The spin of four strongly repelling electrons on an octagonal bipyramid

The 10 sites have one orbital each, and the 24 bonds are 1–2–…–9, 1–8, 1–9, 1–10, 2–9, 2–10, 3–9, 3–10, 4–9, 4–10, 5–9, 5–10, 6–9, 6–10, 7–9, 7–10 and 8–10. The Hamiltonian is H = −t Σ hᵢⱼ + U Σ nᵢ↑nᵢ↓, where hᵢⱼ = Σσ (c†ᵢσ cⱼσ + h.c.) hops along a bond. Here t = −1, so energies are in units of |t|.

This finite Hubbard model holds four electrons, and E(S) is its lowest energy with total spin S. Which spin does the ground state have at large U, and from which U on can that be proved?

Each U that suffices for the proof is rounded up, as are bounds marked ≤. Ratios come from the printed numbers.

The one-electron levels are −3.1231, −2, −1.4142 (twice), 0 (three times), 1.4142 (twice) and 5.1231. The fully polarized state fills the lowest four, for an energy of −7.9515 at any U. Let T be the hopping, P project on states with no doubly occupied site, and Q = 1 − P. At U = ∞ only PTP is left.

S | multiplets in P | in Q | lowest of T | lowest of PTP
0 | 420 | 405 | −10.2462 | −8.0304
1 | 630 | 360 | −9.6604 | −7.7658
2 | 210 | 0 | −7.9515 | −7.9515

The singlet wins at U = ∞, and since that state feels no repulsion, its energy E* ≈ −8.0304 is an upper bound at every U. For another spin, let γ be the height of PTP above E*, and κ the depth of T below E*, so that Q(H − E*)Q ≥ U − κ. With B = QTP, the Schur complement shows that this spin lies above E* once U > κ + ‖B(PTP − E*)⁻¹B†‖, and more crudely once U > κ + ‖B‖²/γ. For S = 1 the crude value is about 1.6300 + 28.25/0.2646. Keeping all of QHQ gives the exact U at which the spin passes E*. Each value is rounded up and verified (1.4 s in all), and covers every larger U. S = 2 has no states in Q, and stays above E*.

S | κ | γ | ‖B‖² | U that suffices: crude | with the resolvent | with all of QHQ
1 | 1.6300 | 0.2646 | 28.25 | 109 | 34.2 | 28.6

So the ground state is a singlet for every U ≥ 28.6. The crude test asks for 3.8 times that, and the resolvent for 1.20 times. The singlet's own energy is lower at finite U, and an upper bound found at one U holds for all smaller U. Using it in place of E* extends the proof a step at a time.

from U | E(0) ≤ | first other spin to reach it | proved down to U
28.6 | −8.3237 | 1 | 11.8
11.8 | −8.6464 | 1 | 6.01
6.01 | −9.0054 | 1 | 2.94
2.94 | −9.4145 | 1 | 0.89
0.89 | −9.9144 | none | 0

Together these prove S = 0 for all U ≥ 0. Uncertified values of E(S) − E*, for the spins that depend on U, are:

U | S = 0 | S = 1
1 | −1.849 | −1.357
2 | −1.579 | −1.139
5 | −1.082 | −0.711
10 | −0.697 | −0.365
20 | −0.401 | −0.097
50 | −0.175 | 0.107
100 | −0.090 | 0.184

Other electron numbers N < 10 go the same way, where no spin has over 2600 multiplets.

N | E* | other S | κ | γ | ‖B‖² | U with the resolvent | with all of QHQ
2 | −5.1231 (S = 1) | 0 | 1.1231 | 0.3072 | 22.25 | 26.8 | 20.5
3 | −6.5760 (S = 1/2) | 3/2 | −0.0387 | 0.0387 | 0.00 | 0 | 0